Moments of a positive wave function for a hindered plane rotor

(a) A plane rotor has H = −d²/dθ² + V with V = −2 cos θ − 2 cos 2θ, on 2π-periodic functions and in units of its rotational constant. E₀ is its lowest energy among states odd in θ. Enclose E₀ by the method of Handy and Bessis, with no trial state.
(b) As in (a), with V = −4 cos θ − 2 cos 2θ.

Bounds are rounded outwards (lower ones down, upper ones up). Gaps and percentages come from the rounded numbers as printed.

(a) Writing ψ = f(θ) sin θ turns H into −∇² + V on f, where ∇²f = f″ + 2f′ cot θ, with weight sin²θ, and V gains the constant 1. With c = cos θ ∈ [−1, 1] and the constant 1 included, V = −4c² − 2c + 3.

The lowest eigenfunction f is positive, so μₙ = (cⁿ e^(2c), f) are moments of a positive measure; set μ₀ = 1. Moving H onto the test function gives Eμₙ = (H(cⁿ e^(2c)), f), which fixes each next moment.

Eμ₀ = 4μ₁ − μ₀ gives μ₁ = (E + 1)/4. As c + 1 ≥ 0, μ₀ + μ₁ ≥ 0, that is E ≥ −5. As 1 − c ≥ 0, μ₀ − μ₁ ≥ 0, that is E ≤ 3.

Eμ₁ = −4μ₀ + 2μ₁ + 8μ₂ gives μ₂ = (E² − E + 14)/32. By Cauchy–Schwarz, μ₀μ₂ − μ₁² ≥ 0, that is −E² − 5E + 12 ≥ 0. Its real zeros are near −6.77 and 1.7720. It is negative on [1.78, 3], so E₀ < 1.78.

Eμ₂ = −2μ₀ − 8μ₁ + 7μ₂ + 12μ₃ gives μ₃ = (E³ − 8E² + 85E + 30)/384. By Cauchy–Schwarz with weight 1 + c, (μ₀ + μ₁)(μ₂ + μ₃) − (μ₁ + μ₂)² ≥ 0, that is −E⁴ − 24E³ − 93E² + 202E + 528 ≥ 0. Its real zeros are near −18.5, −6.32, −1.777 and 2.55. It is negative on [−5, −1.8], so E₀ > −1.8. By Cauchy–Schwarz with weight 1 − c, (μ₀ − μ₁)(μ₂ − μ₃) − (μ₁ − μ₂)² ≥ 0, that is −E⁴ + 8E³ + 35E² − 534E + 720 ≥ 0. Its real zeros are near −7.58 and 1.5511. It is negative on [1.56, 1.78], so E₀ < 1.56.

Eμ₃ = −6μ₁ − 12μ₂ + 14μ₃ + 16μ₄ gives μ₄ = (E⁴ − 22E³ + 341E² − 728E + 2172)/6144. By Cauchy–Schwarz with weight 1 − c², (μ₀ − μ₂)(μ₂ − μ₄) − (μ₁ − μ₃)² ≥ 0, that is −E⁶ − 5E⁵ + 291E⁴ − 1043E³ − 12694E² + 24684E + 10440 ≥ 0. Its real zeros are near −20.2, −6.00, −0.359 and 2.16. It is negative on [−1.8, −0.4], so E₀ > −0.4. By Cauchy–Schwarz with weight c², μ₂μ₄ − μ₃² ≥ 0, that is −E⁶ − 5E⁵ + 195E⁴ + 1069E³ − 3958E² − 57492E + 87624 ≥ 0. Its real zeros are near −13.8, 1.4503, 6.02 and 12.9. It is negative on [1.46, 1.56], so E₀ < 1.46.

So −0.40 ≤ E₀ ≤ 1.46, a gap of 35% of the height above the bottom of the well (5.33). Numerically (uncertified) E₀ ≈ 1.334. On the same scale the lower bounds −5.00, −1.80 and −0.40 miss it by 119%, 59% and 33%, and the upper bounds 3.00, 1.78, 1.56 and 1.46 by 31%, 8.4%, 4.2% and 2.4%.

(b) With c = cos θ ∈ [−1, 1] and the constant 1 included, V = −4c² − 4c + 3.

Eμ₀ = 2μ₁ − μ₀ gives μ₁ = (E + 1)/2. As c + 1 ≥ 0, μ₀ + μ₁ ≥ 0, that is E ≥ −3. As 1 − c ≥ 0, μ₀ − μ₁ ≥ 0, that is E ≤ 1.

Eμ₁ = −4μ₀ + 2μ₁ + 6μ₂ gives μ₂ = (E² − E + 6)/12. As (c + 1)(1 − c) ≥ 0, μ₀ − μ₂ ≥ 0, that is −E² + E + 6 ≥ 0. Its real zeros are near −2.000 and 3.00. It is negative on [−3, −2.1], so E₀ > −2.1. By Cauchy–Schwarz, μ₀μ₂ − μ₁² ≥ 0, that is −2E² − 7E + 3 ≥ 0. Its real zeros are near −3.89 and 0.3860. It is negative on [0.39, 1], so E₀ < 0.39.

Eμ₂ = −2μ₀ − 8μ₁ + 7μ₂ + 10μ₃ gives μ₃ = (E³ − 8E² + 61E + 30)/120. By Cauchy–Schwarz with weight 1 + c, (μ₀ + μ₁)(μ₂ + μ₃) − (μ₁ + μ₂)² ≥ 0, that is −2E⁴ − 35E³ − 74E² + 129E + 90 ≥ 0. Its real zeros are near −14.7, −3.71, −0.5628 and 1.47. It is negative on [−2.1, −0.57], so E₀ > −0.57. By Cauchy–Schwarz with weight 1 − c, (μ₀ − μ₁)(μ₂ − μ₃) − (μ₁ − μ₂)² ≥ 0, that is −2E⁴ + 13E³ + 22E² − 303E + 90 ≥ 0. Its real zeros are near −4.39 and 0.30494. It is negative on [0.305, 0.39], so E₀ < 0.305.

Eμ₃ = −6μ₁ − 12μ₂ + 14μ₃ + 14μ₄ gives μ₄ = (E⁴ − 22E³ + 293E² − 584E + 660)/1680. By Cauchy–Schwarz with weight 1 − c², (μ₀ − μ₂)(μ₂ − μ₄) − (μ₁ − μ₃)² ≥ 0, that is −2E⁶ − 3E⁵ + 383E⁴ − 1793E³ − 6637E² + 14640E − 900 ≥ 0. Its real zeros are near −16.0, −3.52, 0.0633 and 1.64. It is negative on [−0.57, 0.06], so E₀ > 0.06. By Cauchy–Schwarz with weight c², μ₂μ₄ − μ₃² ≥ 0, that is −2E⁶ − 3E⁵ + 303E⁴ + 1367E³ − 7677E² − 46440E + 13500 ≥ 0. Its real zeros are near −8.16, 0.27855, 5.80 and 12.3. It is negative on [0.279, 0.305], so E₀ < 0.279.

So 0.060 ≤ E₀ ≤ 0.279, a gap of 3.5% of the height above the bottom of the well (6.26). Numerically (uncertified) E₀ ≈ 0.2608. On the same scale the lower bounds −3.000, −2.100, −0.570 and 0.060 miss it by 52%, 38%, 13% and 3.2%, and the upper bounds 1.000, 0.390, 0.305 and 0.279 by 12%, 2.1%, 0.71% and 0.29%.